Deep tunnelling of CD₃ in 1-methylcyclopenta-1,3-diene

The CD₃ group of 1-methylcyclopenta-1,3-diene (SMILES CC1=CC=CC1) turns about its C–C bond. In cm⁻¹, on 2π-periodic functions,

H = −2.93 d²/dφ² + V, V = 483(1 − cos 3φ)/2 − 14(1 − cos 6φ)/2.

V was fitted to MP2/def2-TZVP energies along a relaxed scan, and F = 2.93 comes from the reduced moment of inertia; the rounded numbers define H.

The ground state, of energy E₀, has period 2π/3. The lowest level whose state gains a phase exp(2πi/3) over that angle lies higher by δ. Bound δ without subtracting two energies. All claims are about this model, not about experiment.

Bounds on E₀, δ and the integrals M and R are rounded outwards (lower ones down, upper ones up), but the tabulated q± and ψ± to the nearest. Ratios, percentages and bounds on δ come from the printed numbers.

Put θ = 3φ, let ψ be the ground state, and write M = ∫ψ² dθ and R = ∫ψ⁻² dθ over one period. Write the other state as fψ, with f(θ + 2π) = exp(2πi/3)f(θ). Then δ = min 26.37∫ψ²|f′|²/∫ψ²|f|². Over any period f changes by √3|f|, so by Cauchy–Schwarz 3|f|² ≤ R∫ψ²|f′|², and δ ≥ 79.11/(MR). Since 4·14 < 483, V rises all the way from θ = 0 to π, and ψ falls. Now try f = 1 + (exp(2πi/3) − 1)t, with t(θ) = R⁻¹∫₀^θ ψ⁻². It has |f|² = 1 − 3t(1 − t), and ψ²t ≤ θ/R up to π, so ∫ψ²|f|² ≥ M − 3π²/R and δ ≤ 79.11/(MR − 3π²).

A rough E₀ is enough. With c = cos θ, exp(1.9c) has local energy 132.3043 − 191.397c + 109.1957c² ≥ 48.4, which is Barta's lower bound. The state cos^8(θ/2) has ⟨c⟩ = 8/9 and energy 26.37·8²/60 + 483/18 − 14·17/(9·10) ≈ 28.13 + 26.83 − 2.64. So 48.4 ≤ E₀ ≤ 52.4.

Start at the barrier top with ψ = 1, ψ′ = 0, and follow ψ″ = qψ, q = (V − E₀)/26.37, into the well. By Sturm's comparison a larger q makes ψ larger. On 8 steps of 22.5°, use q₊ = (max V − 48.4)/26.37 or q₋ = (min V − 52.4)/26.37, with values of ψ± at each step's end:

θ | V | q₋ | q₊ | ψ₋ | ψ₊
180° to 157.5° | 483.0 to 462.6 | 15.55 | 16.48 | 2.46 | 2.56
157.5° to 135° | 462.6 to 405.3 | 13.38 | 15.71 | 10.3 | 11.8
135° to 112.5° | 405.3 to 322.0 | 10.22 | 13.53 | 38.4 | 51.9
112.5° to 90° | 322.0 to 227.5 | 6.640 | 10.37 | 117 | 196
90° to 67.5° | 227.5 to 137.1 | 3.213 | 6.792 | 280 | 606
67.5° to 45° | 137.1 to 63.7 | 0.4298 | 3.365 | 509 | 1460
45° to 22.5° | 63.7 to 16.3 | −1.368 | 0.5815 | 691 | 2700
22.5° to 0° | 16.3 to 0.0 | −1.987 | −1.216 | held | 3750

The first entries are cosh(3.944π/8) and cosh(4.060π/8). ψ₋ is held constant from the step on which it would turn down, since the true ψ keeps rising. Integrating exactly, M ≤ 2∫ψ₊² ≤ 1.30×10⁷ and R ≤ 2∫ψ₋⁻² ≤ 0.510, which already proves δ ≥ 1.19×10⁻⁵ cm⁻¹. The table refines the steps, and its starred rows use 51.946 ≤ E₀ ≤ 51.947, from 11 plane waves and a Schur complement.

steps | M | R | δ | upper/lower | time
8 | [829000, 1.30×10⁷] | [0.493, 0.510] | [1.19×10⁻⁵, 0.000194] | 16 | 1 ms
20 | [1930000, 6300000] | [0.4939, 0.4999] | [2.51×10⁻⁵, 8.30×10⁻⁵] | 3.3 | 2 ms
100 | [2940000, 4220000] | [0.4947, 0.4978] | [3.76×10⁻⁵, 5.44×10⁻⁵] | 1.45 | 9 ms
500 | [3200000, 3890000] | [0.4949, 0.4975] | [4.08×10⁻⁵, 5.00×10⁻⁵] | 1.23 | 40 ms
2500 | [3250000, 3830000] | [0.4950, 0.4974] | [4.15×10⁻⁵, 4.92×10⁻⁵] | 1.19 | 200 ms
2500* | [3310000, 3339000] | [0.497106, 0.497133] | [4.765×10⁻⁵, 4.808×10⁻⁵] | 1.0090 | 200 ms
20000* | [3322400, 3326100] | [0.4971177, 0.4971215] | [4.7844×10⁻⁵, 4.7900×10⁻⁵] | 1.0012 | 1.3 s

At 2500 steps the rough E₀ accounts for 95% of ln(upper/lower). In the end E₀ is known to 0.001 cm⁻¹ and δ to 5.6×10⁻⁸, or 0.12% of itself; subtraction would need both levels to 10 digits (uncertified, it gives 4.7871×10⁻⁵). Half a tunnelling period of the CD₃ group in 1-methylcyclopenta-1,3-diene is about 3.5×10⁻⁷ s. Mathieu's deep-well formula 158.22·√(2/π)·s^(3/4)·exp(−4√s), with s = 483/26.37 ≈ 18.3163 and the term −14(1 − cos 6φ)/2 ignored, gives 4.11×10⁻⁵, or 0.859 times the lower bound.

Gaps and ratios use the printed bounds unless stated. Intermediate decimals and uncertified values are each rounded from full precision. The final bounds are the row with 20000 steps, and the worked staircase is the first row.